Certified correlations of the spin-(3/2, ½) Heisenberg cross-coupled ladder

Each cell n ∈ ℤ has spins aₙ and bₙ of lengths 3/2 and ½ (ħ = 1), and

H = Σₙ [aₙ·aₙ₊₁ + bₙ·bₙ₊₁ + 2 (aₙ·bₙ + aₙ·bₙ₊₁ + bₙ·aₙ₊₁)].

Bound the mean of O = aₙ·bₙ₊₁, averaged over n, in every ground state, and then other correlations.

Bounds, including those on probabilities, are rounded outwards (lower ones down, upper ones up). Widths and probabilities come from the printed bounds.

The spectrum of O runs from −1.25 to 0.75. A matrix-product state of bond dimension χ = 48 has energy at most U = −5.196 per cell. A ground state of H is a trial state for H + tΣₙO, so if that operator's energy is at least L(t), then t⟨O⟩ ≥ L(t) − U.

For t = −1, that operator is the sum of the translates of

K = 0.46 a₁·a₂ + 0.54 a₂·a₃ + b₁·b₂ + 0.6 a₁·b₁ + 1.4 a₂·b₂ + a₁·b₂ + 0.52 b₁·a₂ + 1.48 b₂·a₃.

The lowest sectors of K begin at −4.629 for total spin ½, −4.649 for 3/2 and −3.895 for 5/2. So ⟨O⟩ ≤ (−4.649 + 5.196)/(−1) ≤ −0.547.

Averaged over translations, any state's density matrix on the consecutive sites a₁, b₁, a₂, b₂, a₃, b₃, a₄, b₄ (written a₁…b₄) has equal marginals on its first and last six spins. Minimizing the energy over all such matrices, at round values of t picked with hindsight from the optimization below, gives:

t | L(t) | ⟨O⟩
−5 | −6.176 | ≤ 0.196
−2 | −4.120 | ≤ −0.538
−1 | −4.588 | ≤ −0.608
2 | −7.675 | ≥ −1.240
5 | −11.222 | ≥ −1.206
10 | −17.338 | ≥ −1.215

With t optimized for each side, and shown rounded, the interval closes as follows. Each row rests on separate certificates, which are not printed. At infinite t, H drops out, which leaves a bound on O alone, such as an end of its spectrum. Widths are fractions of the operator's spectral range.

best cluster tried of each length, by L(0) | L(0) | best t (lower, upper) | ⟨O⟩ | width | time
a₁…b₂ | −7.00001 | ∞, −1.81 | −1.25 to −0.253 | 50% | 0.1 s
a₁…a₃ | −5.617 | 8.1, −1.5033 | −1.228 to −0.613 | 31% | 0.2 s
a₁…b₃ | −5.501 | 4.9, −1.364 | −1.214 to −0.628 | 29% | 0.3 s
b₁…b₄ | −5.501 | 4.8, −1.416 | −1.206 to −0.642 | 28% | 0.5 s
a₁…b₄ | −5.501 | 4.8, −1.416 | −1.206 to −0.642 | 28% | 4 s

Without any U, a₁…b₄ allows −1.25 to 0.75; with U = −3.99999 (χ = 1), −1.25 to 0.030; with U = −4.659 (χ = 2), −1.25 to −0.325; with U = −5.081 (χ = 4), −1.225 to −0.565; with U = −5.16 (χ = 8), −1.213 to −0.617.

The same method bounds other means. The last two columns, from the density matrix that gives L(0) and from the trial state, are uncertified.

operator | spectral range | proved on a₁…b₄ | width | at L(0) | trial state
aₙ·aₙ₊₁ | 6 | −2.875 to −1.944 | 16% | −2.666 | −2.432
bₙ·bₙ₊₁ | 1 | −0.375 to 0.099 | 47% | −0.166 | −0.150
aₙ·bₙ | 2 | 0.194 to 0.75 | 28% | 0.665 | 0.633
aₙ·bₙ₊₁ | 2 | −1.206 to −0.642 | 28% | −1.000 | −0.970
bₙ·aₙ₊₁ | 2 | −1.206 to −0.642 | 28% | −1.000 | −0.970
bₙ·aₙ₊₂ | 2 | 0.239 to 0.75 | 26% | 0.666 | 0.566
aₙ·aₙ₊₂ | 6 | 1.667 to 2.25 | 9.7% | 2.250 | 1.968
bₙ·bₙ₊₂ | 1 | 0.061 to 0.25 | 19% | 0.250 | 0.195
bₙ·aₙ₊₃ | 2 | −1.206 to −0.225 | 49% | −1.000 | −0.512

These averages over n have consequences. The term 2 aₙ·bₙ has a positive mean energy, at least 0.388. The spins aₙ and bₙ₊₁ add up to 1 with mean probability 69.6 to 97.8%. The spins bₙ and aₙ₊₁ add up to 1 with mean probability 69.6 to 97.8%. The sign of ⟨bₙ·bₙ₊₁⟩ stays open.